Casimir bounds for Fe₈ as a triple cubane

All 8 sites are Fe³⁺ (s = 5/2). H = Σ J Sᵢ·Sⱼ over 16 bonds (model values, cm⁻¹):
J = 60 on 1–3, 1–4, 2–3, 2–4, 3–4, 5–6, 5–7, 5–8, 6–7, 6–8
J = 20 on 1–2, 3–5, 3–6, 4–5, 4–6, 7–8
Bound E₀, the lowest of its 1,679,616 energies, by splitting H into solvable pieces.

Bounds are rounded outwards (lower ones down, upper ones up). Gaps, the slack and its shares come from the printed numbers.

If H is a sum of pieces, E₀ is at least the sum of their lowest eigenvalues. S(A) sums the spins on the sites A, so S(A)² = Σ s(s+1) + 2Σ Sᵢ·Sⱼ. Two such spins of sizes a and b, coupled to c (written a ⊗ b → c), have S(A)·S(B) = [c(c+1) − a(a+1) − b(b+1)]/2. Images are under the 32 symmetries generated by (7 8), (5 6), (3 4), (1 2) and (1 7)(2 8)(3 5)(4 6).

Minimizing each bond, E₀ ≥ −6×20×(5/2)×(5/2 + 1) − 10×60×(5/2)×(5/2 + 1) = −6300. That would need S₃·S(1,2,4,5,6) = −5×8.75 = −43.75, below its minimum −33.75.

A star is a site with some of its neighbours. A linear program shares the couplings among stars:
  10 S₁·S(2,3,4) ≥ −10×(5/2)×(15/2 + 1) = −212.5; likewise S₂·S(1,3,4), S₇·S(5,6,8) and S₈·S(5,6,7)
  30 S₃·S(1,2,4) ≥ −30×(5/2)×(15/2 + 1) = −637.5; likewise S₄·S(1,2,3), S₅·S(6,7,8) and S₆·S(5,7,8)
  10 S₃·S(1,2,5) ≥ −10×(5/2)×(15/2 + 1) = −212.5 [8 images]
Pairs in several pieces get their full J: 2×10 = 20 on 1–2, 3–5; 30 + 3×10 = 60 on 1–3; 2×30 = 60 on 3–4 (and pairs equivalent by symmetry). So E₀ ≥ −4×212.5 − 4×637.5 − 8×212.5 = −5100. No weights do better: ⟨Sᵢ·Sⱼ⟩ = −6.25 on 1–2, 3–4, 3–5, 3–6, 4–5, 4–6, 5–6, 7–8; −7.5 on 1–3, 1–4, 2–3, 2–4, 5–7, 5–8, 6–7, 6–8 obeys all such inequalities at this energy. But it makes S(1,2,3,4)² = 35 + 2×(−2×6.25 − 4×7.5) = −50, below its minimum 0.

Adding triangles and tetrahedra:
  (20/3) S₃·S(1,2,5,6) ≥ −(20/3)×(5/2)×(10 + 1) = −550/3; likewise S₄·S(1,2,5,6), S₅·S(3,4,7,8) and S₆·S(3,4,7,8)
  (80/3) S(1,2,3,4)² ≥ 0; likewise S(5,6,7,8)²
  (10/3) S(3,4,5,6)² ≥ 0
  −(100/3) S₁·S₂ ≥ −(100/3)×(5/2)×(5/2) = −625/3; likewise S₇·S₈
Pairs in several pieces get their full J: 160/3 − 100/3 = 20 on 1–2; 160/3 + 20/3 = 60 on 1–3, 3–4; 3×20/3 = 20 on 3–5 (and pairs equivalent by symmetry). Subtract the squares' s(s+1) terms, (680/3)×(35/4) = 5950/3. So E₀ ≥ −4×550/3 − 2×625/3 − 5950/3 = −9400/3. Bicliques such as S(3,4)·S(1,2,5,6) gain nothing.

S(A)², S(B)² and S(A)·S(B) commute, so mixed pieces are solvable too, bonded or not:
  10 S(3,4)·S(1,2,5,6) + 5 S(3,4)² is least at 5 ⊗ 10 → 5: 10×(−55) + 5×30 = −400 [2 images]
  25 S(1,2,3,4)² ≥ 0; likewise S(5,6,7,8)²
  −30 S₁·S₂ ≥ −30×(5/2)×(5/2) = −187.5; likewise S₇·S₈
Pairs in several pieces get their full J: 50 − 30 = 20 on 1–2; 50 + 10 = 60 on 1–3, 3–4; 2×10 = 20 on 3–5 (and pairs equivalent by symmetry). Subtract the squares' s(s+1) terms, 220×8.75 = 1925. So E₀ ≥ −2×400 − 2×187.5 − 1925 = −3100.

Any state's mean energy bounds E₀ from above. A collinear state with 3, 4, 7, 8 down frustrates 1–2, 3–4, 5–6, 7–8 and gives −8×375 − 4×125 + 2×125 + 2×375 = −2500. In a coupled state Sᵢ acts as gᵢS(A) (projection theorem), with g = 1 at first. Joining A to B adds the energy K times the product S(A)·S(B), where K = Σ J gᵢgⱼ over the bonds between them:
  Align S(1,2,6) to 15/2: g = 1/3, inner bonds 20×6.25 = 125.
  Align S(4,7,8) to 15/2: g = 1/3, inner bonds 20×6.25 = 125.
  S(4,7,8) with S₅, 15/2 ⊗ 5/2 → 5: product (30 − 63.75 − 8.75)/2 = −21.25, K = 20×(1/3) + 2×60×(1/3) = 140/3, energy −2975/3; g scales by (63.75 − 21.25)/30 = 17/12 and −5/12.
  S(1,2,6) with S(4,5,7,8), 15/2 ⊗ 5 → 5/2: product (8.75 − 63.75 − 30)/2 = −42.5, K = 4×60×(1/3)×(17/36) + 20×(1/3)×(17/36) + 60×(−5/12)×(1/3) = 880/27, energy −37400/27; g scales by (63.75 − 42.5)/8.75 = 17/7 and −10/7.
  S(1,2,4…8) with S₃, 5/2 ⊗ 5/2 → 0: product (0 − 8.75 − 8.75)/2 = −8.75, K = 2×60×(17/21) + 60×(−85/126) + 20×(25/42) + 20×(17/21) = 1780/21, energy −2225/3.
So E₀ ≤ 2×125 − 2975/3 − 37400/27 − 2225/3 = −77450/27, with S = 0.

method | certified E₀ | relative gap to −2966.2
16 bonds | ≥ −6300.0 | 112%
+ 120 stars | ≥ −5100.0 | 72%
+ 15 triangles and tetrahedra | ≥ −3133.4 | 5.6%
+ 27 bicliques | ≥ −3133.4 | 5.6%
6 pieces as above | ≥ −3100.0 | 4.5%
SDP, ⟨O†O⟩ ≥ 0 for O linear in the spins (6 moments, <0.1 s) | ≥ −3500.1 | 18%
SDP, O quadratic (53 moments, <0.1 s) | ≥ −2971.1 | 0.17%
collinear | ≤ −2500.0 | 16%
coupled | ≤ −2868.5 | 3.3%
matrix-product state (10 multiplets kept, S = 0, 1 s) | ≤ −2966.2 | 0

Uncertified ⟨Sᵢ·Sⱼ⟩, averaged over images, in the matrix-product state (coupled state in brackets): 6.25 (6.25) on 1–2, −7.28 (−6.89) on 1–3, 6.25 (5.90) on 3–4, −5.87 (−6.52) on 3–5. The last split's slack, −2966.2 + 3100 = 133.8, divides among its pieces by how far their means in that state (from unrounded correlations) exceed their minima:
piece | mean | minimum | share with images
25 S(1,2,3,4)² | 43 | 0 | 64%
10 S(3,4)·S(1,2,5,6) + 5 S(3,4)² | −376.2 | −400 | 36%
−30 S₁·S₂ | −187.5 | −187.5 | 0%